# A lower bound that keeps the on-site repulsion, by freezing one spin at a time: 6 electrons in 5 orbitals of [H₃C···H···H]⁻ with H1 1.31 Å from C and 1.01 Å from H6

The reacting complex [H₃C···H···H]⁻, with H1 1.31 Å from C and 1.01 Å from H6, in a straight line. Bond lengths in Å: C–H4 1.08. We keep 6 electrons in 5 atom-centred combinations of RHF/def2-SVP orbitals, and freeze the other 6. They are 1 = sp(C→H4), 2 = s(H4), 3 = s(H1), 4 = sp(C→H1), 5 = s(H6). Only the Coulomb integrals (pp|qq) and the larger exchange integrals (pq|pq) are kept, and the mean field of the others is included in h.

H = Σ h_pq E_pq + ½ Σ (pq|rs) (E_pq E_rs − δ_qr E_ps), where E_pq = a†_p↑ a_q↑ + a†_p↓ a_q↓. It is defined by these rounded integrals, in units of 10 millihartree, with h_pq = h_qp and (pq|rs) = (qp|rs) = (rs|pq). Any others are zero.
h11 = −216, h22 = −168, h33 = −193, h44 = −216, h55 = −149, h12 = −40, h13 = −3, h14 = −5, h15 = 2, h23 = −4, h24 = −5, h25 = −1, h34 = −33, h35 = −27, h45 = 7
(11|11) = 78, (11|22) = 49, (11|33) = 35, (11|44) = 60, (11|55) = 20, (22|22) = 79, (22|33) = 25, (22|44) = 36, (22|55) = 17, (33|33) = 85, (33|44) = 45, (33|55) = 41, (44|44) = 69, (44|55) = 24, (55|55) = 62
(14|14) = 6

Proved bounds are rounded outwards, gaps and percentages come from the printed bounds, and a number after “at most” is rounded up. Means, estimates and other approximate numbers below are rounded one at a time, so a list of them can miss its exact total in the last digit, and one that shows as zero may just be small.

The aim is to bound the lowest energy E of 6 electrons from below, by an argument whose matrices have only one row for each orbital. Write n1 = E_11, T12 = E_12 + E_21 and so on, and |A|² = A†A.

## A trial state

For an upper bound use a Gutzwiller state ψ. Start from the determinant with these molecular orbitals, given as unnormalized combinations of orbitals 1 to 5:
two electrons in each of (49, 50, 0, 0, 0), (0, 0, 13, 25, −2) and (−1, 1, 20, −6, 50)
Expand it in occupations of the original orbitals, and multiply each term by g_p for every doubly occupied p, with g = (0.9, 0.8, 0.9, 0.75, 0.75).
Summing exactly over its 81 determinants gives, for the occupations and the main hops,
⟨n1⟩ ≈ 1.03, ⟨n2⟩ ≈ 0.97, ⟨n3⟩ ≈ 0.87, ⟨n4⟩ ≈ 1.50, ⟨n5⟩ ≈ 1.63, ⟨T12⟩ ≈ 1.97, ⟨T14⟩ ≈ 0.01, ⟨T24⟩ ≈ −0.01, ⟨T34⟩ ≈ 1.49, ⟨T35⟩ ≈ 1.27, ⟨T45⟩ ≈ −0.85
The one-electron part of H has the mean −1288.747 and the repulsion 560.655, both rounded up, so E ≤ −728.09.

## Dropping the fluctuations

Measure the charges from round values near their means, δn = n − (1, 1, 0.9, 1.5, 1.6), and let W = ½ Σ (pp|qq) δn_p δn_q, summed over all p and q. Each exchange integral contributes ½ (pq|pq)(T_pq² − n_p − n_q) to H. Centre its square in the same way, and let
X = 3 T14²
Then
H − W − X = −753.5 + 22.5 n1 + 24.2 n2 + 34.1 n3 + 24.9 n4 + 29.1 n5 − 40 T12 − 3 T13 − 5 T14 + 2 T15 − 4 T23 − 5 T24 − T25 − 33 T34 − 27 T35 + 7 T45
Call the matrix of this one-electron operator F. Its eigenvalues, rounded down and checked exactly, are −21.56, −4.76, 21.13, 63.43 and 76.53. The Coulomb matrix (pp|qq) is positive definite, so dropping W and X and filling the lowest levels gives Onsager's bound, E ≥ −753.5 − 2·21.56 − 2·4.76 + 2·21.13 = −763.88.

That is about 35.79 below the upper bound, and ⟨W⟩ in ψ accounts for 29.95 of it, because hopping keeps the charges fluctuating:
⟨δn1²⟩ ≈ 0.42, ⟨δn2²⟩ ≈ 0.42, ⟨δn3²⟩ ≈ 0.44, ⟨δn4²⟩ ≈ 0.33, ⟨δn5²⟩ ≈ 0.27

## How much on-site repulsion can be kept

The next argument can handle on-site terms ½ u_p δn_p², so take as much of them out of W as leaves the rest a sum of squares. Then Σ u_p c_p² can't exceed Σ (pp|qq) c_p c_q for any charges c that add up to zero. The tightest limits from moving one charge between two orbitals, along with the tightest for each orbital, are
u1 + u2 ≤ 59, u1 + u4 ≤ 27, u3 + u4 ≤ 64, u3 + u5 ≤ 65
W is smallest on a pattern of charges near c = (−4, 1, −1, 4, 0), which gives the limit 16 u1 + u2 + u3 + 16 u4 ≤ 362.
Each unit of u_p gains about ½ ⟨δn_p²⟩, and the estimates here use unrounded values. Equal values can go up to about 10.6, for an estimated gain of 10.0. By this estimate, it is better to spend where the fluctuation is largest for its coefficient in these limits. Within the limits from every possible c, we maximize a weighted sum of the √(u_p + ū), where ū is the limit for equal values. We try weighting by the fluctuations, and then by how fast each u_p raises the next argument's bound, and keep the u with the higher bound. Tuning numerically gives
u = (5, 43, 28, 7, 29), with an estimated gain of 21.3.
With these values, the rest of W is smallest on a pattern of charges near c = (2, −3, −2, 0, 3), which gives the limit 4 u1 + 9 u2 + 4 u3 + 9 u5 ≤ 795.
The δn add up to zero, so eliminate δn5 from W′ = W − ½ Σ u_p δn_p² and complete the square in each of the others in turn. The weights are about 33, 2.2, 0.99 and 1.1, all positive, so W′ ≥ 0, and dropping it leaves a Hubbard model.

## Freezing one spin at a time

Let z_p = n_p − 1 and s_pσ = 2 a†_pσ a_pσ − 1, which is ±1. Then ½ u_p z_p² = Δ_p (1 + s_p↑ s_p↓), with Δ = u/4. Following Langer and Mattis, give half of this interaction to each spin. The up electrons then move in a potential ±Δ_p that the down electrons set:
K↑ = Σ M_pq (a†_p↑ a_q↑ − ½ δ_pq), with M_pq = f_pq + δ_pq Δ_p s_p↓,
and likewise for K↓. Off the diagonal, f = F. On it, f_pp = F_pp − u_p z̄_p − μ − v_p, where z̄ = z − δn is roughly the mean of z, and μ is a chemical potential, which is tuned, and usually puts zero between the filled and empty eigenvalues of f, or near a half-filled one. The terms v_p z_p are held back to cancel ones that the squares will produce, so v is adjusted to match those, both before and after the squares are rounded. Take
Δ = (1.25, 10.75, 7, 1.75, 7.25)
z̄ = (0, 0, −0.1, 0.5, 0.6)
μ = 37
v = (−0.1, −0.1, 0.9, −0.8, −4.6)
Then f has the diagonal (−14.4, −12.7, −1, −14.8, −20.7). The constant gains tr F + Σ Δ + ½ Σ u z̄² + μ Σ z, and becomes −753.5 + 134.8 + 28 + 6.235 + 37 = −547.465. So
H ≥ K↑ + K↓ − 547.465 − 0.1 z1 − 0.1 z2 + 0.9 z3 − 0.8 z4 − 4.6 z5

For two vectors χ and φ, let C = Σ χ_p a_p↑ and B = Σ (Mφ)_p a_p↑. The s_p↓ commute with every a_q↑, so B†B + BB† is just |Mφ|², and the terms with six fermion operators cancel between these two squares:
|wC + B|² + |wC† − B†|² = w² |χ|² + |Mφ|² + w ([C†, B] + [B†, C])
If the χ and φ run over dual bases, the commutators add up to 4K↑. Since s² = 1, |Mφ|² = φ·Qφ + 2 Σ Δ_p φ_p (fφ)_p s_p↓, where Q = f² + Δ². So, dividing by 4w and adding the two spins,
K↑ + K↓ ≥ −Σ (w |χ|² + φ·Qφ/w)/2 − Σ r_p z_p, with r_p = Δ_p Σ φ_p (fφ)_p/w,
where the unlabelled sums run over the basis, and each member has its own w > 0. Call the first sum the cost. The lower triangle of Q, rounded, is
1: 1847
2: 1119, 1919
3: 317, 367, 1893
4: 459, 463, 367, 1410
5: 16, 26, 353, 638, 1264

## Choosing the basis

The simplest choice makes χ = φ each orbital in turn, with w = √Q_pp. The cost is then about 43.0 + 43.8 + 43.5 + 37.6 + 35.6 = 203.5, which would give about −751.0 if the terms in z still cancelled. That wastes the off-diagonal part of Q. Replacing the basis vector φ⁽ᵏ⁾ by φ⁽ᵏ⁾ − x φ⁽ʲ⁾, and χ⁽ʲ⁾ by χ⁽ʲ⁾ + x χ⁽ᵏ⁾, keeps the bases dual. To second order it is best at x = Q_jk/(w_j (w_j + w_k)), where it gains Q_jk²/(2 w_j w_k (w_j + w_k)). These are the pairs with a Q_jk that is not rounded to zero, or the twelve largest if there are more, worked out from the unrounded Q.

| j, k | x | estimated gain |
| --- | --- | --- |
| 1, 2 | 0.30 | 3.83 |
| 1, 3 | 0.09 | 0.31 |
| 1, 4 | 0.13 | 0.81 |
| 1, 5 | 0.00 | 0.00 |
| 2, 3 | 0.10 | 0.40 |
| 2, 4 | 0.13 | 0.80 |
| 2, 5 | 0.01 | 0.00 |
| 3, 4 | 0.10 | 0.51 |
| 3, 5 | 0.10 | 0.51 |
| 4, 5 | 0.23 | 2.08 |

No basis can bring the cost below the trace of √Q, which is about 194.3. That is reached when Σ w χχᵀ = √Q, so take the χ from completing squares in √Q, which to first order gives the x above. We choose the basis before the last adjustment of v, and so with a Q slightly different from the one shown. The dual vectors φ form a triangular matrix. Round it to one decimal, move entries below its diagonal by 0.1 where that lowers the cost, and drop those that gain almost nothing. The χ are then the exact duals of the φ, and are shown rounded. Each w is near √(φ·Qφ/|χ|²), and each cost (w |χ|² + φ·Qφ/w)/2 is rounded up.

| φ | χ | φ·Qφ | w | cost |
| --- | --- | --- | --- | --- |
| (1, 0, 0, 0, 0) | (1, 0.3, 0.03, 0.133, −0.057) | 1847 | 41 | 45.32 |
| (−0.3, 1, 0, 0, 0) | (0, 1, 0.1, 0.11, 0.04) | 1414 | 37 | 38.05 |
| (0, −0.1, 1, 0, 0) | (0, 0, 1, 0.1, 0.13) | 1839 | 42 | 43.46 |
| (−0.1, −0.1, −0.1, 1, 0) | (0, 0, 0, 1, 0.3) | 1245 | 34 | 36.84 |
| (0.1, 0, −0.1, −0.3, 1) | (0, 0, 0, 0, 1) | 967 | 31 | 31.1 |

They give r ≈ (−0.0706, −0.1547, 0.9536, −0.7816, −4.6540). Since |z_p| ≤ 1, what is left of Σ (v_p − r_p) z_p is at least −0.22. Hence
E ≥ −547.465 − 45.32 − 38.05 − 43.46 − 36.84 − 31.1 − 0.22 = −742.455
which closes 60% of the gap between Onsager's bound and the upper bound.

## Where the slack is

The lower bound is at most 14.37 below the upper bound. Evaluating each nonnegative part in ψ shows where that slack lies.

| part | slack |
| --- | --- |
| W′, the repulsion that was dropped | 8.64 |
| X, the exchange squares | 2.95 |
| the squares of the first row | 0.49 |
| the squares of the second row | 0.42 |
| the squares of the third row | 0.29 |
| the squares of the fourth row | 0.46 |
| the squares of the fifth row | 0.84 |
| rounding, and the leftover terms in z | 0.27 |
| rounding of the total and of the rows above | 0.01 |

## Result

So, rounding outwards, −742.46 ≤ E ≤ −728.09 is proved for this Hamiltonian. The window is 14.37 wide (about 144 millihartree). Diagonalizing in floating point gives E ≈ −728.39, which isn't part of the proof.

# The same method for 6 electrons in 5 orbitals of [H₃C···H···H]⁻ with H1 1.78 Å from C and 0.82 Å from H6

The reacting complex [H₃C···H···H]⁻, with H1 1.78 Å from C and 0.82 Å from H6, in a straight line. Bond lengths in Å: C–H4 1.08. We keep 6 electrons in 5 atom-centred combinations of RHF/def2-SVP orbitals, and freeze the other 6. They are 1 = sp(C→H4), 2 = s(H4), 3 = sp(C), 4 = s(H1), 5 = s(H6). Only the Coulomb integrals (pp|qq) and the larger exchange integrals (pq|pq) are kept, and the mean field of the others is included in h.

H = Σ h_pq E_pq + ½ Σ (pq|rs) (E_pq E_rs − δ_qr E_ps), where E_pq = a†_p↑ a_q↑ + a†_p↓ a_q↓. It is defined by these rounded integrals, in units of 10 millihartree, with h_pq = h_qp and (pq|rs) = (qp|rs) = (rs|pq). Any others are zero.
h11 = −206, h22 = −163, h33 = −201, h44 = −179, h55 = −148, h12 = −40, h13 = −5, h14 = −1, h15 = 1, h23 = −5, h24 = −3, h34 = −20, h35 = 7, h45 = −32
(11|11) = 78, (11|22) = 49, (11|33) = 56, (11|44) = 29, (11|55) = 19, (22|22) = 78, (22|33) = 35, (22|44) = 22, (22|55) = 16, (33|33) = 61, (33|44) = 37, (33|55) = 22, (44|44) = 82, (44|55) = 46, (55|55) = 71
(13|13) = 5

The aim is to bound the lowest energy E of 6 electrons from below, by an argument whose matrices have only one row for each orbital.

## A trial state

For an upper bound use a Gutzwiller state ψ. Start from the determinant with these molecular orbitals, given as unnormalized combinations of orbitals 1 to 5:
two electrons in each of (1, 1, 0, 0, 0), (0, 0, 20, 5, −3) and (0, 0, 0, 13, 20)
Expand it in occupations of the original orbitals, and multiply each term by g_p for every doubly occupied p, with g = (0.85, 0.85, 0.7, 0.9, 0.75).
Summing exactly over its 36 determinants gives, for the occupations and the main hops,
⟨n1⟩ ≈ 1.00, ⟨n2⟩ ≈ 1.00, ⟨n3⟩ ≈ 1.76, ⟨n4⟩ ≈ 0.88, ⟨n5⟩ ≈ 1.35, ⟨T12⟩ ≈ 1.97, ⟨T13⟩ ≈ 0.00, ⟨T23⟩ ≈ 0.00, ⟨T34⟩ ≈ 1.02, ⟨T35⟩ ≈ −0.77, ⟨T45⟩ ≈ 1.68
The one-electron part of H has the mean −1240.20 and the repulsion 545.21, both rounded up, so E ≤ −694.99.

## Dropping the fluctuations

Measure the charges from round values near their means, δn = n − (1, 1, 1.8, 0.9, 1.3), and let W = ½ Σ (pp|qq) δn_p δn_q, summed over all p and q. Each exchange integral contributes ½ (pq|pq)(T_pq² − n_p − n_q) to H. Centre its square in the same way, and let
X = 2.5 T13²
Then
H − W − X = −739.465 + 31.1 n1 + 28.6 n2 + 28.7 n3 + 31.2 n4 + 24.8 n5 − 40 T12 − 5 T13 − T14 + T15 − 5 T23 − 3 T24 − 20 T34 + 7 T35 − 32 T45
Its eigenvalues, rounded down and checked exactly, are −13.26, −4.83, 22.89, 69.18 and 70.39. The Coulomb matrix (pp|qq) is positive definite, so dropping W and X and filling the lowest levels gives Onsager's bound, E ≥ −739.465 − 2·13.26 − 2·4.83 + 2·22.89 = −729.865.

That is about 34.88 below the upper bound, and ⟨W⟩ in ψ accounts for 28.83 of it, because hopping keeps the charges fluctuating:
⟨δn1²⟩ ≈ 0.42, ⟨δn2²⟩ ≈ 0.42, ⟨δn3²⟩ ≈ 0.19, ⟨δn4²⟩ ≈ 0.43, ⟨δn5²⟩ ≈ 0.37

## How much on-site repulsion can be kept

The next argument can handle on-site terms ½ u_p δn_p², so take as much of them out of W as leaves the rest a sum of squares. Then Σ u_p c_p² can't exceed Σ (pp|qq) c_p c_q for any charges c that add up to zero. The tightest limits from moving one charge between two orbitals, along with the tightest for each orbital, are
u1 + u2 ≤ 58, u1 + u3 ≤ 27, u2 + u3 ≤ 69, u4 + u5 ≤ 61
W is smallest on a pattern of charges near c = (−4, 1, 4, −1, 0), which gives the limit 16 u1 + u2 + 16 u3 + u4 ≤ 372.
Equal values can go up to about 10.8, for an estimated gain of 9.9. Tuning numerically gives
u = (9, 42, 5, 25, 32), with an estimated gain of 22.5.
With these values, the rest of W is smallest on a pattern of charges near c = (3, −4, 0, −3, 4), which gives the limit 9 u1 + 16 u2 + 9 u4 + 16 u5 ≤ 1494.
The δn add up to zero, so eliminate δn5 from W′ = W − ½ Σ u_p δn_p² and complete the square in each of the others in turn. The weights are about 35, 1.4, 0.51 and 0.065, all positive, so W′ ≥ 0, and dropping it leaves a Hubbard model.

## Freezing one spin at a time

Take
Δ = (2.25, 10.5, 1.25, 6.25, 8)
z̄ = (0, 0, 0.8, −0.1, 0.3)
μ = 39
v = (0, −0.5, −0.8, 0.3, −3.7)
Then f has the diagonal (−7.9, −9.9, −13.5, −5.6, −20.1). The constant gains tr F + Σ Δ + ½ Σ u z̄² + μ Σ z, and becomes −739.465 + 144.4 + 28.25 + 3.165 + 39 = −524.65. So
H ≥ K↑ + K↓ − 524.65 − 0.5 z2 − 0.8 z3 + 0.3 z4 − 3.7 z5

The lower triangle of Q, rounded, is
1: 1694
2: 740, 1842
3: 334, 377, 683
4: 202, 187, 178, 1504
5: −31, 21, 400, 681, 1542

## Choosing the basis

The simplest choice makes χ = φ each orbital in turn, with w = √Q_pp. The cost is then about 41.2 + 42.9 + 26.1 + 38.8 + 39.3 = 188.3, which would give about −713.0 if the terms in z still cancelled. That wastes the off-diagonal part of Q. These are the pairs with a Q_jk that is not rounded to zero, or the twelve largest if there are more, worked out from the unrounded Q.

| j, k | x | estimated gain |
| --- | --- | --- |
| 1, 2 | 0.21 | 1.84 |
| 1, 3 | 0.12 | 0.77 |
| 1, 4 | 0.06 | 0.16 |
| 1, 5 | −0.01 | 0.00 |
| 2, 3 | 0.13 | 0.92 |
| 2, 4 | 0.05 | 0.13 |
| 2, 5 | 0.01 | 0.00 |
| 3, 4 | 0.10 | 0.24 |
| 3, 5 | 0.23 | 1.19 |
| 4, 5 | 0.23 | 1.95 |

No basis can bring the cost below the trace of √Q, which is about 181.2. That is reached when Σ w χχᵀ = √Q, so take the χ from completing squares in √Q, which to first order gives the x above.

| φ | χ | φ·Qφ | w | cost |
| --- | --- | --- | --- | --- |
| (1, 0, 0, 0, 0) | (1, 0.2, 0.12, 0.01, −0.06) | 1694.5 | 40 | 42.35 |
| (−0.2, 1, 0, 0, 0) | (0, 1, 0.1, 0.01, 0.03) | 1614 | 40 | 40.4 |
| (−0.1, −0.1, 1, 0, 0) | (0, 0, 1, 0.1, 0.32) | 590.8 | 23 | 25.64 |
| (0, 0, −0.1, 1, 0) | (0, 0, 0, 1, 0.2) | 1475.7 | 38 | 39.18 |
| (0.1, 0, −0.3, −0.2, 1) | (0, 0, 0, 0, 1) | 1155 | 34 | 33.99 |

They give r ≈ (0.00, −0.50, −0.78, 0.33, −3.69). Since |z_p| ≤ 1, what is left of Σ (v_p − r_p) z_p is at least −0.06. Hence
E ≥ −524.65 − 42.35 − 40.4 − 25.64 − 39.18 − 33.99 − 0.06 = −706.27
which closes 68% of the gap between Onsager's bound and the upper bound.

## Where the slack is

The lower bound is at most 11.28 below the upper bound.

| part | slack |
| --- | --- |
| W′, the repulsion that was dropped | 6.29 |
| X, the exchange squares | 2.50 |
| the squares of the first row | 0.27 |
| the squares of the second row | 0.30 |
| the squares of the third row | 0.79 |
| the squares of the fourth row | 0.42 |
| the squares of the fifth row | 0.63 |
| rounding, and the leftover terms in z | 0.06 |
| rounding of the total and of the rows above | 0.02 |

## Result

So −706.27 ≤ E ≤ −694.99 is proved for this Hamiltonian. The window is 11.28 wide (about 113 millihartree). Diagonalizing in floating point gives E ≈ −695.24, which isn't part of the proof.

# The same method for 6 electrons in 5 orbitals of [H₃C···H···H]⁻ with H1 2.37 Å from C and 0.78 Å from H6

The reacting complex [H₃C···H···H]⁻, with H1 2.37 Å from C and 0.78 Å from H6, in a straight line. Bond lengths in Å: C–H4 1.08. We keep 6 electrons in 5 atom-centred combinations of RHF/def2-SVP orbitals, and freeze the other 6. They are 1 = sp(C→H4), 2 = s(H4), 3 = sp(C), 4 = s(H1), 5 = s(H6). Only the Coulomb integrals (pp|qq) and the larger exchange integrals (pq|pq) are kept, and the mean field of the others is included in h.

H = Σ h_pq E_pq + ½ Σ (pq|rs) (E_pq E_rs − δ_qr E_ps), where E_pq = a†_p↑ a_q↑ + a†_p↓ a_q↓. It is defined by these rounded integrals, in units of 10 millihartree, with h_pq = h_qp and (pq|rs) = (qp|rs) = (rs|pq). Any others are zero.
h11 = −195, h22 = −157, h33 = −186, h44 = −160, h55 = −140, h12 = −41, h13 = −4, h23 = −4, h24 = −1, h34 = −11, h35 = 6, h45 = −32
(11|11) = 78, (11|22) = 49, (11|33) = 53, (11|44) = 22, (11|55) = 16, (22|22) = 78, (22|33) = 34, (22|44) = 18, (22|55) = 14, (33|33) = 56, (33|44) = 29, (33|55) = 19, (44|44) = 79, (44|55) = 46, (55|55) = 75
(13|13) = 5

The aim is to bound the lowest energy E of 6 electrons from below, by an argument whose matrices have only one row for each orbital.

## A trial state

For an upper bound use a Gutzwiller state ψ. Start from the determinant with these molecular orbitals, given as unnormalized combinations of orbitals 1 to 5:
two electrons in each of (1, 1, 0, 0, 0), (0, 0, 20, 3, −2) and (0, 0, 0, 4, 5)
Expand it in occupations of the original orbitals, and multiply each term by g_p for every doubly occupied p, with g = (0.85, 0.85, 0.7, 0.85, 0.75).
Summing exactly over its 36 determinants gives, for the occupations and the main hops,
⟨n1⟩ ≈ 1.00, ⟨n2⟩ ≈ 1.00, ⟨n3⟩ ≈ 1.90, ⟨n4⟩ ≈ 0.93, ⟨n5⟩ ≈ 1.17, ⟨T12⟩ ≈ 1.97, ⟨T13⟩ ≈ 0.00, ⟨T34⟩ ≈ 0.64, ⟨T35⟩ ≈ −0.56, ⟨T45⟩ ≈ 1.85
The one-electron part of H has the mean −1168.559 and the repulsion 505.141, both rounded up, so E ≤ −663.41.

## Dropping the fluctuations

Measure the charges from round values near their means, δn = n − (1, 1, 1.9, 0.9, 1.2), and let W = ½ Σ (pp|qq) δn_p δn_q, summed over all p and q. Each exchange integral contributes ½ (pq|pq)(T_pq² − n_p − n_q) to H. Centre its square in the same way, and let
X = 2.5 T13²
Then
H − W − X = −693.965 + 30.2 n1 + 28.6 n2 + 25.8 n3 + 21.9 n4 + 20 n5 − 41 T12 − 4 T13 − 4 T23 − T24 − 11 T34 + 6 T35 − 32 T45
Its eigenvalues, rounded down and checked exactly, are −13.12, −10.78, 22.36, 57.58 and 70.43. The Coulomb matrix (pp|qq) is positive definite, so dropping W and X and filling the lowest levels gives Onsager's bound, E ≥ −693.965 − 2·13.12 − 2·10.78 + 2·22.36 = −697.045.

That is about 33.64 below the upper bound, and ⟨W⟩ in ψ accounts for 26.78 of it, because hopping keeps the charges fluctuating:
⟨δn1²⟩ ≈ 0.42, ⟨δn2²⟩ ≈ 0.42, ⟨δn3²⟩ ≈ 0.09, ⟨δn4²⟩ ≈ 0.40, ⟨δn5²⟩ ≈ 0.39

## How much on-site repulsion can be kept

The next argument can handle on-site terms ½ u_p δn_p², so take as much of them out of W as leaves the rest a sum of squares. Then Σ u_p c_p² can't exceed Σ (pp|qq) c_p c_q for any charges c that add up to zero. The tightest limits from moving one charge between two orbitals, along with the tightest for each orbital, are
u1 + u2 ≤ 58, u1 + u3 ≤ 28, u2 + u3 ≤ 66, u4 + u5 ≤ 62
W is smallest on a pattern of charges near c = (−4, 1, 4, −1, 0), which gives the limit 16 u1 + u2 + 16 u3 + u4 ≤ 393.
Equal values can go up to about 11.3, for an estimated gain of 9.7. Tuning numerically gives
u = (8, 42, 8, 23, 35), with an estimated gain of 22.3.
With these values, the rest of W is smallest on a pattern of charges near c = (3, −1, −3, 4, −3), which gives the limit 9 u1 + u2 + 9 u3 + 16 u4 + 9 u5 ≤ 901.
The δn add up to zero, so eliminate δn5 from W′ = W − ½ Σ u_p δn_p² and complete the square in each of the others in turn. The weights are about 39, 1.7, 2.2 and 0.81, all positive, so W′ ≥ 0, and dropping it leaves a Hubbard model.

## Freezing one spin at a time

Take
Δ = (2, 10.5, 2, 5.75, 8.75)
z̄ = (0, 0, 0.9, −0.1, 0.2)
μ = 33
v = (0.1, −0.1, −1.6, 0, −2.5)
Then f has the diagonal (−2.9, −4.3, −12.8, −8.8, −17.5). The constant gains tr F + Σ Δ + ½ Σ u z̄² + μ Σ z, and becomes −693.965 + 126.5 + 29 + 4.055 + 33 = −501.41. So
H ≥ K↑ + K↓ − 501.41 + 0.1 z1 − 0.1 z2 − 1.6 z3 − 2.5 z5

The lower triangle of Q, rounded, is
1: 1709
2: 311, 1827
3: 227, 243, 357
4: 85, 57, 50, 1257
5: −24, 8, 170, 776, 1443

## Choosing the basis

The simplest choice makes χ = φ each orbital in turn, with w = √Q_pp. The cost is then about 41.3 + 42.7 + 18.9 + 35.4 + 38.0 = 176.3, which would give about −677.7 if the terms in z still cancelled. That wastes the off-diagonal part of Q. These are the pairs with a Q_jk that is not rounded to zero, or the twelve largest if there are more, worked out from the unrounded Q.

| j, k | x | estimated gain |
| --- | --- | --- |
| 1, 2 | 0.09 | 0.33 |
| 1, 3 | 0.09 | 0.55 |
| 1, 4 | 0.03 | 0.03 |
| 1, 5 | −0.01 | 0.00 |
| 2, 3 | 0.09 | 0.60 |
| 2, 4 | 0.02 | 0.01 |
| 2, 5 | 0.00 | 0.00 |
| 3, 4 | 0.05 | 0.03 |
| 3, 5 | 0.16 | 0.35 |
| 4, 5 | 0.30 | 3.04 |

No basis can bring the cost below the trace of √Q, which is about 171.1. That is reached when Σ w χχᵀ = √Q, so take the χ from completing squares in √Q, which to first order gives the x above.

| φ | χ | φ·Qφ | w | cost |
| --- | --- | --- | --- | --- |
| (1, 0, 0, 0, 0) | (1, 0.1, 0.11, 0, 0.02) | 1709 | 41 | 41.81 |
| (−0.1, 1, 0, 0, 0) | (0, 1, 0.1, 0, 0.02) | 1781.6 | 42 | 42.43 |
| (−0.1, −0.1, 1, 0, 0) | (0, 0, 1, 0, 0.2) | 304.4 | 17 | 17.8 |
| (0, 0, 0, 1, 0) | (0, 0, 0, 1, 0.3) | 1256.5 | 34 | 37.01 |
| (0, 0, −0.2, −0.3, 1) | (0, 0, 0, 0, 1) | 1043 | 32 | 32.3 |

They give r ≈ (0.048, −0.083, −1.560, −0.024, −2.488). Since |z_p| ≤ 1, what is left of Σ (v_p − r_p) z_p is at least −0.15. Hence
E ≥ −501.41 − 41.81 − 42.43 − 17.8 − 37.01 − 32.3 − 0.15 = −672.91
which closes 72% of the gap between Onsager's bound and the upper bound.

## Where the slack is

The lower bound is at most 9.50 below the upper bound.

| part | slack |
| --- | --- |
| W′, the repulsion that was dropped | 4.49 |
| X, the exchange squares | 2.50 |
| the squares of the first row | 0.36 |
| the squares of the second row | 0.20 |
| the squares of the third row | 0.90 |
| the squares of the fourth row | 0.35 |
| the squares of the fifth row | 0.55 |
| rounding, and the leftover terms in z | 0.13 |
| rounding of the total and of the rows above | 0.02 |

## Result

So −672.91 ≤ E ≤ −663.41 is proved for this Hamiltonian. The window is 9.50 wide (about 95 millihartree). Diagonalizing in floating point gives E ≈ −663.54, which isn't part of the proof.